The first electron miniband of an InAs/InP superlattice with four layers in 20.5 nm

At zero in-plane momentum, an electron's envelope u(z) has H = −(d/dz) p (d/dz) + V, with p = (38.1/m) meV nm² for a relative mass m. These model layers repeat without end:

layer | material | d (nm) | V (meV) | m
1 | InP | 2.5 | 600 | 0.08
2 | InAs | 7 | 0 | 0.023
3 | InP | 3 | 600 | 0.08
4 | InAs | 8 | 0 | 0.023

Enclose miniband 1 for all Bloch vectors, in meV.

All bounds are rounded outwards (lower ones down, upper ones up). Widths, gaps and percentages come from the printed bounds.

A free (Neumann) cut lets u jump, so it can only lower the levels. A hard (Dirichlet) one forces u = 0, and can only raise them. Neither leaves any dependence on the Bloch vector. Cutting all four interfaces leaves boxes with levels V + p(jπ/d)², from j = 0 if free and j = 1 if hard. Here p ≈ 476.3, 1656.5, 476.3, 1656.5 and pπ²/d² ≈ 752.1, 333.7, 522.3, 255.5. Rounded outwards, the free levels start 0, 0 and the hard ones 256, 334.

Cutting through the middles of layers 1 and 3 leaves two wells.

between layers | lowest free levels ≥ | lowest hard levels ≤
1 and 3 | 93.9 | 111.2
3 and 1 | 80.3, 365.7 | 94.0, 429.4

Sorted, these put miniband 1 in [80.3, 94.0] and miniband 2 above 93.9, which doesn't separate them.

Each level is certified by a count. A layer's solution with end values u and w gives ⟨H − E⟩ = a(u² + w²) − 2buw, where q = √(|E − V|/p), a = pq cot qd and b = pq/sin qd (hyperbolic if E < V). Adding these forms gives an exact Schur complement, a cyclic matrix in which neighbouring interfaces couple by −b (the last by +b if u is antiperiodic). So the levels below E number Σ ⌊qd/π⌋, over layers with E > V, plus that matrix's negative pivots (Wittrick–Williams).

By Floquet theory the bottom of miniband 1 is the first periodic level. At E = 84, with p and q unrounded in the later columns:

layer | E − V | q | qd | a | b
1 | −516 | 1.0409 | 2.602 | 501.20 | 73.88
2 | 84 | 0.2252 | 1.576 | −2.05 | 373.03
3 | −516 | 1.0409 | 3.123 | 497.65 | 43.75
4 | 84 | 0.2252 | 1.801 | −87.61 | 383.18

From the interface before layer 1, the diagonal is 413.59, 499.15, 495.60, 410.04 and the corner entry −383.18. These rounded entries have pivots 414, 486, 209, 1.1, of the same signs as the exact ones, so the count is 0 + 0 = 0 and the bottom is above 84.

The top of miniband 1 is the first antiperiodic level. At E = 86.7:

layer | E − V | q | qd | a | b
1 | −513.3 | 1.0382 | 2.595 | 499.96 | 74.20
2 | 86.7 | 0.2288 | 1.601 | −11.61 | 379.15
3 | −513.3 | 1.0382 | 3.115 | 496.38 | 43.99
4 | 86.7 | 0.2288 | 1.830 | −100.58 | 392.09

From the interface before layer 1, the diagonal is 399.38, 488.35, 484.77, 395.80 and the corner entry 392.09. These rounded entries have pivots 399, 475, 182, −1.4, of the same signs as the exact ones, so the count is 0 + 1 = 1 and the top is below 86.7.

Bisecting on the same count gives the levels for each choice of cut:

cut at | bottom ≥ | top ≤ | excess over the last row's width | time
every interface | 0 | 256 | 9822% | –
every barrier | 80.3 | 94.0 | 431% | 0.1 s
middle of layer 1 only | 82.27 | 90.69 | 226% | 58 ms on average
middle of layer 2 only | 83.90 | 86.84 | 14% | –
middle of layer 3 only | 83.17 | 88.13 | 92% | –
middle of layer 4 only | 83.8 | 102.1 | 609% | –
no cut | 84.05 | 86.63 | – | 56 ms

The free cut in layer 1 loses about 1.8 at the bottom. Adding γu² just after it and subtracting γu² just before it changes nothing in the uncut crystal, but makes the bound 83.49 at γ = −99, 84.05 at γ = −200 and 63.17 at γ = −400 meV nm. These γ are chosen from the uncut crystal's edge state, as about half, once and twice its p(du/dz)/u ≈ −198 there.

With no cut, the bottom is also at most 84.06 and the top at least 86.62, so the width lies in [2.56, 2.58]. Miniband 2 starts in [102.27, 102.28], so the gap above lies in [15.64, 15.66].